Sums of squares for the gap of a qutrit chain with a matrix-product ground state

On an infinite chain with the states |0⟩, |1⟩, |2⟩, Ω has amplitudes ⋯A(s₁)A(s₂)⋯, where
A(0) = [[0,1], [−1,2]]
A(1) = [[0,1], [0,1]]
A(2) = [[0,2], [0,1]]
In H = Σhᵢ, each h projects 2 adjacent sites on the kernel of their density matrix in Ω. Bound the bulk gap Δ.

All bounds are rounded outwards (lower ones down, upper ones up). The percentage width comes from the printed bounds.

The entries of A(s₁)A(s₂) give the 2-site states that occur in Ω:
(1,1): −|00⟩ − |10⟩ − 2|20⟩
(1,2): 2|00⟩ + |01⟩ + |02⟩ + 2|10⟩ + |11⟩ + |12⟩ + 4|20⟩ + 2|21⟩ + 2|22⟩
(2,1): −2|00⟩ − |10⟩ − |20⟩
(2,2): 3|00⟩ + |01⟩ + 2|10⟩ + |11⟩ + |12⟩ + 2|20⟩ + |21⟩ + |22⟩
They span 4 of 9 dimensions. Products of length 2 span all 2×2 matrices and 3 sites have exactly 4 zero-energy states. So on any longer stretch those differ only by their end indices, and Ω is the infinite chain's only one. The range of h is the orthogonal complement, spanned by these orthogonal vectors (squared norms in brackets):
φ₁ = |01⟩ − |11⟩ (2)
φ₂ = |21⟩ − |22⟩ (2)
φ₃ = |01⟩ + |11⟩ − 2|12⟩ (6)
φ₄ = |00⟩ + |01⟩ + |02⟩ − 3|10⟩ + |11⟩ + |12⟩ + |20⟩ − |21⟩ − |22⟩ (17)
φ₅ = 18|00⟩ − 16|01⟩ − 84|02⟩ − 54|10⟩ − 16|11⟩ − 16|12⟩ + 18|20⟩ + 33|21⟩ + 33|22⟩ (13566)

The transfer map E(X) = ΣA(s)XA(s)ᵀ is [[0,0,0,6], [0,0,−1,5], [0,−1,0,5], [1,−2,−2,6]] on X₁₁,X₁₂,X₂₁,X₂₂. From (x − 1)(x − 3)(x² − 2x + 2) = 0 its top eigenvalue is λ = 3, with left eigenvector L = [[2,−3], [−3,6]] and right R = [[8,5], [5,4]]. The next in modulus is 1.414e^(±0.25πi), so the correlation length is 1.33.

Upper bound. Superpose, with phases zˣ = e^(ikx), the states in which site x has B in place of A, where B(0) = e₂₂, B(1) = −e₂₂, B(2) = −2e₂₂ in matrix units eᵢⱼ. A term of H feels only the copies with B under it, and each φ contributes:
φ | N = ⟨φ|BA + zAB⟩ | tr(N†LNR)/‖φ‖²
φ₁ | (2−z)e₂₂ | 60 − 48 cos k
φ₂ | 2ze₁₂ + ze₂₂ | 4
φ₃ | 2ze₁₂ + (2+z)e₂₂ | 52/3
φ₄ | −2e₂₁ + (8−6z)e₂₂ | 96 − (1584/17) cos k
φ₅ | 34ze₁₂ − 36e₂₁ + (−128+317z)e₂₂ | 85124/399 − (415200/2261) cos k
The sum 51960/133 − (43200/133) cos k, over λ²tr(LR) = 90, is the energy per site: 292/399 at k = 0. Less their component −1/5 along Ω, copies 0,1,2,3 sites apart overlap by 119/25, −16/25, 26/225, 4/25, and the Fourier sum of all overlaps is the squared norm per site, 511/125. So Δ ≤ 0.180. The single mode Σₓe^(ikx)(Oₓ − ⟨O⟩)Ω with O = |0⟩⟨0| and k = 0 gives 0.325. Optimizing B on 1, 2, 3, 4, 5 sites (8, 24, 72, 216, 648 parameters, 2 s) gives Δ ≤ 0.136, 0.132, 0.131, 0.130, 0.130 at k = 11π/48.

Lower bounds. Let εₘ be the least nonzero level of m consecutive terms with open ends. Terms more than 1 apart commute, so their products are ≥ 0, and ‖h‖ ≤ 1. Squaring the block and adding its translates, as Knabe did, then gives Δ ≥ (mεₘ − 1)/(m − 1), which no length below makes positive. More flexibly, a semidefinite program makes Σᵢⱼhᵢhⱼ/(m − |i − j|) − γΣhᵢ/m + Y⊗1 − 1⊗Y ≥ 0 on the block, where Y acts on the excited states of m − 1 terms, within each class of strings that they connect. Over all translates Y cancels and only distant products are missing, so H² ≥ γH and Δ ≥ γ.
m | largest matrix | εₘ ≥ | unknowns in Y | γ | seconds
2 | 27 | 0.0996 | 15 | 0.00703 | 0.02
3 | 81 | 0.1048 | 276 | 0.0837 | 0.1
4 | 243 | 0.1090 | 3003 | 0.111 | 9.9

What mattered at m = 3. Each version of that inequality is limited by a worst block state (uncertified), whose products at distance 0, 1, … add up to about the best γ, in units of its energy. With Y = 0 it has 23, 50, 27% of its energy on successive terms, whereas Y forces equal shares.
version | products by distance | γ
Y = 0 | 1.000, −1.343, 0.002 | none
no products beyond distance 1 | 1.0000, −0.9669 | 0.0330
full | 1.0000, −0.9357, 0.0194 | 0.0837

So 0.111 ≤ Δ ≤ 0.130, a width of 15% of the upper bound. A ring of 9 sites has gap 0.131 (uncertified), but these bounds are for the infinite chain.